The order of 4 forms of HPS, by two-sided energy bounds

A. HPS lies in the yz plane, with z pointing from P to S and H on the +y side. It has P–H = 1.46 Å, P–S = 1.95 Å and ∠HPS = 103°. Its state is the lowest ¹A′ in Cs, from 9a′² 10a′² 11a′² 12a′² 3a″² 13a′².
B. HPS lies in the yz plane, with z pointing from P to S and H on the +y side. It has P–H = 1.44 Å, P–S = 2.04 Å and ∠HPS = 97°. Its state is the lowest ³A″ in Cs, from 9a′² 10a′² 11a′² 12a′² 3a″² 13a′¹ 4a″¹.
C. HSP lies in the yz plane, with z pointing from S to P and H on the +y side. It has S–H = 1.39 Å, S–P = 1.99 Å and ∠HSP = 108°. Its state is the lowest ¹A′ in Cs, from 9a′² 10a′² 11a′² 12a′² 3a″² 13a′².
D. HSP lies in the yz plane, with z pointing from S to P and H on the +y side. It has S–H = 1.36 Å, S–P = 2.11 Å and ∠HSP = 97°. Its state is the lowest ³A″ in Cs, from 9a′² 10a′² 11a′² 12a′² 3a″² 13a′¹ 4a″¹.

At each geometry Ĥ is the Coulomb Hamiltonian of 12 electrons (20 more are frozen) in 9 orbitals: the highest occupied orbitals of restricted Hartree–Fock in cc-pVTZ, and the virtual combinations that complete the STO-3G space by largest overlap. Its rounded integrals define a finite-basis problem, not the continuum one. Bound the energy differences, in mEh, from k Lanczos steps on each Hartree–Fock (HF) determinant. Bounds are rounded outwards. Widths are taken from the printed bounds; other table entries, intermediate steps and diagnostics use unrounded values.

As exceptions, Ritz differences, bounds on differences and percentages based on them come from bounds that are already rounded. The percentage after “at least” is rounded down.

Count each spectrum from its own HF energy (−738.863 Eh for A), so that the first Lanczos element is a₁ = 0. Later diagonal elements are a_k, and off-diagonal ones b_k. β is the second level rounded down, proved by an untimed Cholesky factorization of the whole matrix with its lowest state lifted. Percentages are the largest uncertified weights of excitations.
form | HF energy | states | second level | β | largest part of b₁² | b₁ | a₂ | b₂
A | 0 | 1316 | 81% 3a″ → 4a″ | 198 | 12% 3a″² → 4a″² | 283.26 | 1304.54 | 566.45
B | 16.96185 | 1722 | 74% 12a′ → 13a′ | 47 | 10% 11a′² → 15a′² | 218.55 | 1303.81 | 469.39
C | 34.12141 | 1316 | 93% 13a′² → 4a″² | 137 | 11% 12a′ 3a″ → 4a″ 14a′ | 261.43 | 1341.01 | 559.52
D | 0.43738 | 1722 | 89% 12a′ → 13a′ | 116 | 20% 11a′² → 15a′² | 219.00 | 1355.05 | 479.28

The lowest Ritz value U is an upper bound, and Temple's U − σ²/(β − U) a lower one. Lehmann's, the best from the same moments, is the lowest level after adding the diagonal element that makes β an eigenvalue. Take k = 2. For A, U = 1304.54/2 − √(1304.54²/4 + 283.26²) ≈ −58.85, with the residual σ = 566.45×58.85/√(283.26² + 58.85²) = 115.22, so Temple gives −58.85 − 115.22²/256.85 ≈ −110.6. Lehmann's extra element is 198 + 566.45²/(1304.54 − 198 + 283.26²/198) = 410.2, which gives −102.7. For D, U = 1355.05/2 − √(1355.05²/4 + 219.00²) ≈ −34.52, with the residual σ = 479.28×34.52/√(219.00² + 34.52²) = 74.63, so Temple gives −34.52 − 74.63²/150.52 ≈ −71.6. Lehmann's extra element is 116 + 479.28²/(1355.05 − 116 + 219.00²/116) = 255.0, which gives −67.6.

To enclose the difference between D and A (uncertified, 30.86), start from that of the HF energies, add a bound on the first one's correlation energy, and subtract the opposite bound on the second's. The correlation energies shown use Lehmann's bound:
k | ms | correlation, A | correlation, D | Ritz difference (no bound) | Temple | Lehmann | width/difference
1 | 14 | [−405.3, 0] | [−413.5, 0] | 0.4 | [−413.1, 405.8] | [−413.1, 405.8] | 27
2 | 20 | [−102.7, −58.8] | [−67.6, −34.5] | 24.7 | [−12.4, 76.6] | [−8.4, 68.7] | 2.5
3 | 22 | [−76.3, −66.1] | [−44.3, −37.8] | 28.74 | [20.4, 42.9] | [22.2, 39.0] | 0.54
4 | 24 | [−71.7, −68.0] | [−40.5, −38.5] | 29.94 | [26.9, 36.5] | [27.9, 33.7] | 0.19
6 | 27 | [−69.94, −69.25] | [−39.36, −38.98] | 30.71 | [29.76, 32.41] | [30.32, 31.40] | 0.035
8 | 34 | [−69.64, −69.51] | [−39.213, −39.126] | 30.82 | [30.580, 31.122] | [30.734, 30.952] | 0.0071
10 | 39 | [−69.598, −69.576] | [−39.179, −39.158] | 30.86 | [30.793, 30.931] | [30.834, 30.878] | 0.0014

Against the uncertified −69.59 and −39.17, the printed upper bounds at k = 4 are off by 1.59 and 0.67, which cancel to 0.92 in their difference. In the enclosure they add, along with Lehmann's 2.11 and 1.33, to 5.7 before its own rounding. The first row to prove that D lies above A is k = 3. Correlation within this space raises the difference by at least 6940%.

form | largest weights (uncertified) | correlation, k = 10 | above A | kJ/mol | CCSD(T), kJ/mol
A | 93% RHF and 2.5% 3a″² → 4a″² | [−69.598, −69.576] | 0 | 0 | 0
B | 93% ROHF | [−42.91, −42.65] | [43.627, 43.910] | [114.54, 115.29] | 104.8
C | 94% RHF | [−58.051, −58.022] | [45.646, 45.698] | [119.84, 119.99] | 105.1
D | 96% ROHF | [−39.179, −39.158] | [30.834, 30.878] | [80.95, 81.08] | 74.7

No other symmetry of the same spin in this space falls below these bounds. The last column, uncertified, correlates the valence electrons in all of cc-pVTZ. It puts D 7.8% below the middle of its interval, an effect of the small space that the bounds do not cover.